Forces and potentials from energy bounds for ¹A′ and ³A′ in BLiH⁷⁺ (isosceles triangle with apex angle 120°, R = 0.8 bohr)

Two electrons move in the continuum around fixed nuclei: Li and H are each a distance R from B, at an angle of 120°, where R = 0.8. In atomic units Ĥ = h₁ + h₂ + 1/r₁₂, with h = −∇²/2 − 3/r_Li − 5/r_B − 1/r_H. Energies omit the nuclear repulsion, 5/0.8 + 15/0.8 + 3/1.386 ≈ 27.165. The point group is Cs, with Li at (0.58, 0, 0), B at (−0.21, −0.11, 0) and H at (−0.70, 0.53, 0). In each of the sectors ¹A′ (totally symmetric) and ³A′, the levels are E₀ ≤ E₁ ≤ …, with each multiplet counted once. What does an enclosure of E₀ prove about the exact state?

Bounds are rounded outwards (lower ones and ρ down, upper ones up), and the factor 2λ + 2c − s is rounded up. Relative widths come from the printed numbers.

Certified lower bounds on the levels of h include −17.600 (1a′), −10.742 (2a′), −7.526 (3a′) and −6.416 (4a′). Their sums bound the levels of Ĥ, as the repulsion is positive. Bazley's projection, 1/r₁₂ ≥ (Q r₁₂ Q)⁻¹ with Q spanned by the pairs of 20 orbitals, restores part of it:

sector | some low configurations without repulsion | Bazley's E₀ ≥ | Bazley's E₁ ≥
¹A′ | (1a′)² −35.200, 1a′ 2a′ −28.342, 1a′ 3a′ −25.126 | −32.583 | −26.874
³A′ | 1a′ 2a′ −28.342, 1a′ 3a′ −25.126, 1a′ 4a′ −24.016 | −27.131 | −23.903

A normalized ψ of K correlated Gaussians has λ = ⟨Ĥ⟩ and r = (Ĥ − λ)ψ. Even with half its kinetic energy, h is certified to stay above −32. So with T the electrons' kinetic energy and any s > 0, Ĥ + c ≥ (T + s)/2 for c = 64 + s/2. Given ρ ≤ E₁ and μ ≥ ⟨r|(Ĥ + c)⁻¹|r⟩, the weighted Temple inequality bounds λ − E₀ by ε = μ(ρ + c)/(ρ − λ). Where Bazley's bound on E₀ is closer, ε is the distance to that. The part χ of ψ orthogonal to the exact state lies above ρ and has ⟨χ|Ĥ − E₀|χ⟩ ≤ ε, so ‖χ‖² ≤ b = ε/(ρ − λ) and ⟨χ|T|χ⟩ ≤ τ = 2ε + (2λ + 2c − s)b. By hydrogen's inequality ⟨χ|1/r|χ⟩ ≤ ‖χ‖‖∇χ‖, its 1/r₁₂ is at most √(bτ), and its Σ1/r over both electrons twice that. For an operator A ≥ 0, √⟨A⟩ obeys the triangle inequality, so the exact mean lies between the two values (√⟨ψ|A|ψ⟩ ± √⟨χ|A|χ⟩)², once the larger is divided by 1 − b. Each step is rounded outwards, with μ covering the rounding of λ, and each ± has one more unit in its last digit for the rounding of the root before it.

¹A′ has ρ = −26.874, s = 20 and c = 74. Some smaller bases give:

K | λ | μ | ε | b | τ | √(T in ψ) ± √τ | exact T
32 | −32.2966 | 0.00419 | 0.0365 | 0.00674 | 0.501 | 4.634 ± 0.709 | [15, 29]
64 | −32.29816 | 0.000495 | 0.00431 | 0.000795 | 0.0591 | 4.633 ± 0.245 | [19.2, 23.9]
128 | −32.298334 | 4.59×10⁻⁵ | 0.000399 | 7.36×10⁻⁵ | 0.00547 | 4.6335 ± 0.0741 | [20.7, 22.2]

At K = 256 (52 s), λ = −32.2983491 and μ = 5.94×10⁻⁶. Rounding up, ε = 0.0000517, b = 0.0000517/5.4243491 = 9.54×10⁻⁶, τ = 2·0.0000517 + 63.41·9.54×10⁻⁶ = 0.000709 and √(bτ) = 8.23×10⁻⁵.

A | mean in ψ | its root ± √(bound in χ) | exact mean | relative width
T | 21.46892 | 4.6335 ± 0.0268 | [21.22, 21.72] | 2.3%
1/r₁₂ | 2.724651 | 1.65065 ± 0.00909 | [2.694, 2.755] | 2.2%
Σ1/r_Li | 2.78873 | 1.6699 ± 0.0130 | [2.745, 2.833] | 3.2%
Σ1/r_B | 9.13640 | 3.0226 ± 0.0130 | [9.05, 9.22] | 1.9%
Σ1/r_H | 2.44373 | 1.5632 ± 0.0130 | [2.403, 2.485] | 3.4%

³A′ has ρ = −23.903, s = 20 and c = 74. Some smaller bases give:

K | λ | μ | ε | b | τ | √(T in ψ) ± √τ | exact T
32 | −27.078 | 0.00737 | 0.053 | 0.0167 | 1.34 | 4.43 ± 1.17 | [10, 32]
64 | −27.0812 | 0.000910 | 0.0144 | 0.00454 | 0.365 | 4.425 ± 0.606 | [14, 26]
128 | −27.08163 | 0.000101 | 0.00160 | 0.000504 | 0.0405 | 4.425 ± 0.203 | [17.8, 21.5]

At K = 256 (50 s), λ = −27.081670 and μ = 1.91×10⁻⁵. Rounding up, ε = 0.000302, b = 0.000302/3.178670 = 9.51×10⁻⁵, τ = 2·0.000302 + 73.84·9.51×10⁻⁵ = 0.00763 and √(bτ) = 0.000852.

A | mean in ψ | its root ± √(bound in χ) | exact mean | relative width
T | 19.58414 | 4.4254 ± 0.0875 | [18.8, 20.4] | 8.2%
1/r₁₂ | 1.23266 | 1.1103 ± 0.0293 | [1.16, 1.30] | 11%
Σ1/r_Li | 4.56330 | 2.1362 ± 0.0414 | [4.38, 4.75] | 8.1%
Σ1/r_B | 6.43574 | 2.5369 ± 0.0414 | [6.22, 6.65] | 6.7%
Σ1/r_H | 2.02987 | 1.4247 ± 0.0414 | [1.91, 2.15] | 12%

The total energy E is E₀ ∈ [λ − ε, λ] plus the centres' own [27.1650, 27.1651]. The virial theorem gives the force on a uniform stretch, −R dE/dR = E + ⟨T⟩:

state | E | E + ⟨T⟩ | dE/dR | the frame tends to
¹A′ | [−5.1335, −5.1332] | [16.0865, 16.5868] | [−20.74, −20.10] | expand
³A′ | [0.0830, 0.0835] | [18.8830, 20.4835] | [−25.7, −23.6] | expand

The exact means are ordered as follows.
T: ³A′ < ¹A′
1/r₁₂: ³A′ < ¹A′
Σ1/r_Li: ¹A′ < ³A′
Σ1/r_B: ³A′ < ¹A′
Σ1/r_H: ³A′ < ¹A′